A spin-1 Coulomb problem with Weyl spin–orbit coupling

In effective atomic units, H = ½p² + 0.4S·p − 1/r, with spin-1 matrices S. Enclose E, the lowest level with total angular momentum J = 1, in the 3D continuum.

Bounds are rounded outwards (lower ones down, upper ones up), and each ε up to which W ≥ 0 is proved is rounded down. Gaps and percentages come from the printed numbers.

Without the attraction, H₀ has the lowest band ½p² − √((0.4p_x)² + (0.4p_y)² + (0.4p_z)²). Its minimum is at |p| = 0.4, where the energy is E₀ = −0.4²/2 = −0.08.

Absorbing the coupling into a matrix gauge field costs at most (0.16 + 0.16)/2, so the diamagnetic inequality gives E ≥ −0.5 − 0.16 = −0.66. Giving 0.355p² to the attraction puts its lowest level in this sector, n = 1, at −0.5/0.71. Then the band of H₀ − 0.355p² starts at −0.4²/0.58 = −8/29. Together, E ≥ −0.9801. From above, the trial function e^(−λr) with nℓ = 1s has ⟨H⟩ = 0.5λ² − λ, and λ = 1 gives E ≤ −0.5.

To prove E ≥ ε, show that H − ε has no negative eigenvalue. For a share t of the kinetic energy, write H − ε = [t(p² + λ²)/2 − 1/r] + W. The bracket is diagonal in the Sturmians, which are Coulomb functions with the common exponent λ and ⟨1/r⟩ = 1, here times i^ℓ. Its entries are tλn − 1, with n = radial nodes + ℓ + 1, so only the first few are negative. If W ≥ 0, then W ≥ WP(PWP)⁻¹PW for any projector P (Aronszajn), and with P on a few Sturmians that leaves a finite matrix. For one function φ, with w = ⟨s, Wφ⟩ on each Sturmian s, the determinant changes sign, so that one negative eigenvalue is lifted, if ⟨φ, Wφ⟩ + Σw²/(tλn − 1) < 0. Sturmians left out of a table have w = 0.

Take t = 0.64, λ = 1.2 and ε = −0.687. Then the band of H₀ − 0.32p² starts at −0.4²/0.72 = −2/9. That is at least ε + tλ²/2 = −0.2262, so W ≥ 0. For the single Sturmian φ with nℓ = 1s,
  Wφ = [0.432/r − 0.033 + 0.4S·p]φ.
The table has each operator's element between s and φ at λ = 1. By scaling, w is their sum with the weights −0.033/1.2 = −0.0275 and 0.4, plus 0.432 for s = φ.
s (nℓ) | overlap | S·p | w | tλn − 1 | w²/(tλn − 1)
1s | 1 | 0 | 0.4045 | −0.232 | −0.7053
2s | −√2/2 | 0 | 0.01945 | 0.536 | 7.1e-4
2p | 0 | −1 | −0.4000 | 0.536 | 0.2985
The last column and ⟨φ, Wφ⟩ = 0.4045 add up to −0.0016 < 0. That lifts the bracket's only negative entry, so E ≥ −0.687.

A mixture φ = Σ c·s does better, at t = 0.76, λ = 0.9 and ε = −0.652. Then the band of H₀ − 0.38p² starts at −0.4²/0.48 = −1/3. That covers ε + tλ²/2 = −0.3442. With ⟨X⟩ for ⟨s, Xφ⟩ at λ = 0.9,
  w = ⟨s, Wφ⟩ = 0.216·n·c + 0.247⟨1⟩ + 0.4⟨S·p⟩.
s (nℓ) | c | ⟨1⟩ | ⟨S·p⟩ | w | tλn − 1 | w²/(tλn − 1)
1s | 20 | 19.865 | −6.0000 | 6.827 | −0.316 | −147.5
2s | 3 | −9.047 | −1.414 | −1.504 | 0.368 | 6.147
2p | 6 | 12.22 | −21.29 | −2.906 | 0.368 | 22.95
3s | 0 | −4.082 | 3.464 | 0.3773 | 1.052 | 0.14
3p | 1 | −3.333 | −4.243 | −1.872 | 1.052 | 3.331
3d | 1 | 3.333 | −7.746 | −1.627 | 1.052 | 2.516
4s | 0 | 0 | 1.000 | 0.4000 | 1.736 | 0.092
4p | 0 | −1.757 | 0.4082 | −0.2707 | 1.736 | 0.042
4d | 0 | −1.361 | −1.581 | −0.9686 | 1.736 | 0.54
Here Σ cw = 111.1 and the last column sums to −111.7. Their total is negative, so E ≥ −0.652.

Now P takes all Sturmians with n ≤ N. The upper bound is Rayleigh–Ritz's in the same shells, with its own λ, and both are checked in interval arithmetic.
N | functions | λ | t | lower | upper | gap/binding | seconds, given λ
1 | 1 | 1.2 | 0.64 | −0.687 | −0.50 | 0.33 | 0.007
2 | 3 | 1.1 | 0.67 | −0.6526 | −0.635 | 0.031 | 0.007
3 | 6 | 1.1 | 0.67 | −0.64975 | −0.64923 | 9.1e-4 | 0.007
5 | 12 | 1.1 | 0.67 | −0.64964325 | −0.64964212 | 2.0e-6 | 0.007
7 | 18 | 1.1 | 0.67 | −0.6496430369 | −0.6496430347 | 3.9e-9 | 0.008
The binding energy obeys 0.5696430347 ≤ E₀ − E ≤ 0.5696430369, and relative gaps use its lower end. The earlier lower bounds fall short of the best upper one by 1.8% (diamagnetic inequality), 58% (shared kinetic energy), 6.6% (one-function projection) and 0.41% (mixture).

Perturbation theory from −1/2 adds −0.16 (ℓ = 1) at second order. Its total, −0.6600, is below the best lower bound by 1.8% of the binding energy.

At N = 3 and λ = 1.1, a small t leaves more Sturmians with tλn < 1, and a large t makes W ≥ 0 fail sooner:
t | 1/(tλ) | W ≥ 0 is proved up to ε = | lower
0.07 | 13.0 | −0.1284 | none found
0.2 | 4.55 | −0.2210 | none found
0.4 | 2.27 | −0.3754 | −0.6509
0.67 | 1.36 | −0.6478 | −0.64975
0.83 | 1.10 | −0.9728 | −0.973

The best Ritz function's moments (uncertified), with the first trial's in brackets, are ⟨1/r⟩ ≈ 1.02 (1.00), ⟨r⟩ ≈ 1.47 (1.50) and ⟨S·p⟩ ≈ −0.706 (0). The weights of ℓ = 0, 1 and 2 are 0.7930, 0.1935 and 0.0135.

Other levels, bounded the same way:
sector | level | lower | upper | level − E ≥ | ≤
J = 2 | 1 | −0.29020 | −0.29019 | 0.35944 | 0.35946
J = 3 | 1 | −0.21201 | −0.21200 | 0.43763 | 0.43765

Varying a factor on the coupling:
factor | E₀ | binding at least | at most
0.3 | −0.0072 | 0.50709 | 0.50710
0.7 | −0.0392 | 0.53644 | 0.53645
1 | −0.08 | 0.56964 | 0.56965
1.4 | −0.1568 | 0.62315 | 0.62317